Casimir inequalities for the spin-½ Heisenberg chain of corner-sharing octahedra

Each cell n ∈ ℤ has spins aₙ, bₙ, cₙ, dₙ and fₙ of length ½ (ħ = 1), and

H = Σₙ [aₙ·bₙ + aₙ·cₙ + aₙ·dₙ + aₙ·fₙ + bₙ·aₙ₊₁ + cₙ·aₙ₊₁ + dₙ·aₙ₊₁ + fₙ·aₙ₊₁ + bₙ·cₙ + bₙ·dₙ + cₙ·fₙ + dₙ·fₙ].

Bound the ground-state energy per cell, e, in exact rationals by adding angular momenta.

Bounds and percentage ranges are rounded outwards (lower ends down, upper ends up), but a fraction's decimal after ≈ is rounded to the nearest. The gap and percentages come from the printed bounds.

Averaged over n, let x = ⟨aₙ·bₙ + aₙ·cₙ + aₙ·dₙ + aₙ·fₙ + bₙ·aₙ₊₁ + cₙ·aₙ₊₁ + dₙ·aₙ₊₁ + fₙ·aₙ₊₁⟩/8 and y = ⟨bₙ·cₙ + bₙ·dₙ + cₙ·fₙ + dₙ·fₙ⟩/4, so that e = 8x + 4y. A block here is two groups of spins, with one coupling inside each and one between them. The pairs in a group of total length A add up to [A(A + 1) − Σs(s + 1)]/2, and groups of lengths A ≥ B have a scalar product in [−B(A + 1), AB]. A block's lowest level, averaged over its images under the lattice's symmetries, is a linear inequality on the means, and a linear program combines these.

Single bonds give x ≥ −3/4 and y ≥ −3/4, so e ≥ −6 − 3 = −9.

Blocks of three spins:
- (a₁ + b₁ + c₁)² ≥ 3/4 (spin ½ or more) puts its three pairs' sum at or above (3/4 − 3×3/4)/2, so 2x + y ≥ −3/4 (the last optimum had −9/4).
Then e = 4(2x + y) ≥ −3. An optimal point is x = −1/2, y = 1/4. Such blocks of four, five or six gain nothing in x and y alone.

Bring in the uncoupled p = ⟨bₙ·fₙ + cₙ·dₙ⟩/2, q = ⟨bₙ·fₙ₊₁ + cₙ·dₙ₊₁ + dₙ·cₙ₊₁ + fₙ·bₙ₊₁⟩/4, r = ⟨bₙ·cₙ₊₁ + bₙ·dₙ₊₁ + cₙ·bₙ₊₁ + cₙ·fₙ₊₁ + dₙ·bₙ₊₁ + dₙ·fₙ₊₁ + fₙ·cₙ₊₁ + fₙ·dₙ₊₁⟩/8 and t = ⟨bₙ·bₙ₊₁ + cₙ·cₙ₊₁ + dₙ·dₙ₊₁ + fₙ·fₙ₊₁⟩/4, which must cancel in the end:
- With a₁ + c₁ + d₁ of length ½ or 3/2, (b₁ + f₁)·(a₁ + c₁ + d₁) + a₁·c₁ + a₁·d₁ + c₁·d₁ is at least −1 − 3/4 = −7/4 or −5/2 + 3/4 = −7/4, so 4x + 4y + p ≥ −7/4.
- With b₁ + c₁ + d₁ + f₁ + b₂ of length ½, 3/2 or 5/2, 3 a₂·(b₁ + c₁ + d₁ + f₁ + b₂) + b₁·c₁ + b₁·d₁ + b₁·f₁ + b₁·b₂ + c₁·d₁ + c₁·f₁ + c₁·b₂ + d₁·f₁ + d₁·b₂ + f₁·b₂ is at least −9/4 − 3/2 = −15/4, −15/4 + 0 = −15/4 or −21/4 + 5/2 = −11/4, so 15x + 4y + 2p + q + 2r + t ≥ −15/4.
- With b₁ + c₁ + d₁ + f₁ and b₂ + c₂ of lengths (0, 0), (0, 1), (1, 0), (1, 1), (2, 0) or (2, 1), −2 (b₂ + c₂)·(b₁ + c₁ + d₁ + f₁) + b₁·c₁ + b₁·d₁ + b₁·f₁ + c₁·d₁ + c₁·f₁ + d₁·f₁ + b₂·c₂ is at least −9/4, −5/4, −5/4, −9/4, 3/4 or −9/4, so 5y + 2p − 4q − 8r − 4t ≥ −9/4.
- c₁·d₁ ≤ ½×½, so p ≤ 1/4.
Then e = (6/13)(4x + 4y + p) + (16/39)(15x + 4y + 2p + q + 2r + t) + (4/39)(5y + 2p − 4q − 8r − 4t) − (58/39)p ≥ −21/26 − 20/13 − 3/13 − 29/78 = −115/39 ≈ −2.9487. An optimal point is x = −37/156, y = −41/156, p = 1/4, q = −1/156, r = 77/468, t = 17/468.

All two-group blocks of up to six among nine consecutive spins (ordered a₁, b₁, c₁, d₁, f₁, a₂, …), with 10 unknowns, stay at −115/39. The uncoupled p, q, r and t were picked with hindsight, by trying subsets of the means in this program's certificate.

From above, take products of blocks in which two groups at full length are coupled to their least total spin. The projection theorem gives the moments, and a bond between blocks has their product. Periods of 1 and 2 cells were searched.
- Single spins, repeated every cell: point a₁, f₁ up and b₁, c₁, d₁ down. Then x = (−6×1/4 + 2×1/4)/8 = −1/8 and y = (2×1/4 − 2×1/4)/4 = 0, so e ≤ −1.
- Pairs, repeated every two cells: couple a₁ with d₁ to a singlet, so that ⟨a₁·d₁⟩ = −3/4; likewise b₁ with c₁; likewise f₁ with a₂; likewise b₂ with c₂; likewise d₂ with f₂. Then x = (14×0 − 2×3/4)/16 = −3/32 and y = (−3×3/4 + 5×0)/8 = −9/32, so e ≤ −15/8 = −1.875.
- Up to four spins, repeated every two cells: couple a₁ with b₁ to a singlet, so that ⟨a₁·b₁⟩ = −3/4; couple c₁ + d₁ (spin 1) with f₁ + a₂ (spin 1) to a singlet, so that, for example, ⟨c₁·f₁⟩ = −1/2; likewise b₂ + f₂ with c₂ + d₂. Then x = (−3/4 + 12×0 + 1/4 − 2×1/2)/16 = −3/32 and y = (2×0 − 6×1/2)/8 = −3/8, so e ≤ −9/4 = −2.25.

Numerically, locally translation-invariant density matrices on 11 spins certify e ≥ −2.50001 (0.7 s for the best cluster tried), and a matrix-product state of bond dimension 4 certifies e ≤ −2.49999 (0.1 s). The gap between the rational bounds −115/39 and −9/4 is 0.699, about 28% of |e| ≈ 2.49999. By the numerical bounds, the rational lower bound's own error is 64 to 65% of that gap.

The matrix-product state has x = −0.125, y = −0.375, p = 0.250, q = 0.000, r = 0.000 and t = 0.000 (uncertified). Its excess over −115/39 is the sum of each inequality's slack times its multiplier:

inequality | slack | multiplier | product
4x + 4y + p ≥ −7/4 | 0.000 | 6/13 | 0.000
15x + 4y + 2p + q + 2r + t ≥ −15/4 | 0.875 | 16/39 | 0.359
5y + 2p − 4q − 8r − 4t ≥ −9/4 | 0.875 | 4/39 | 0.090
p ≤ 1/4 | 0.000 | 58/39 | 0.000

These products, from the rounded means, add up to 0.449.

With coupling J on the y bonds, e = 8x + 4Jy. Keep to coupled pairs. Other blocks then matter too:
- a₂·(b₁ + c₁ + d₁ + f₁ + b₂) ≥ −½×(5/2 + 1), so x ≥ −7/20.
- b₁·(c₁ + d₁) ≥ −½×(1 + 1), so y ≥ −1/2.

J | optimal x, y | e ≥
0 to 1 | −7/20, −1/20 | −14/5 − (1/5)J
1 to 4 | −1/8, −1/2 | −1 − 2J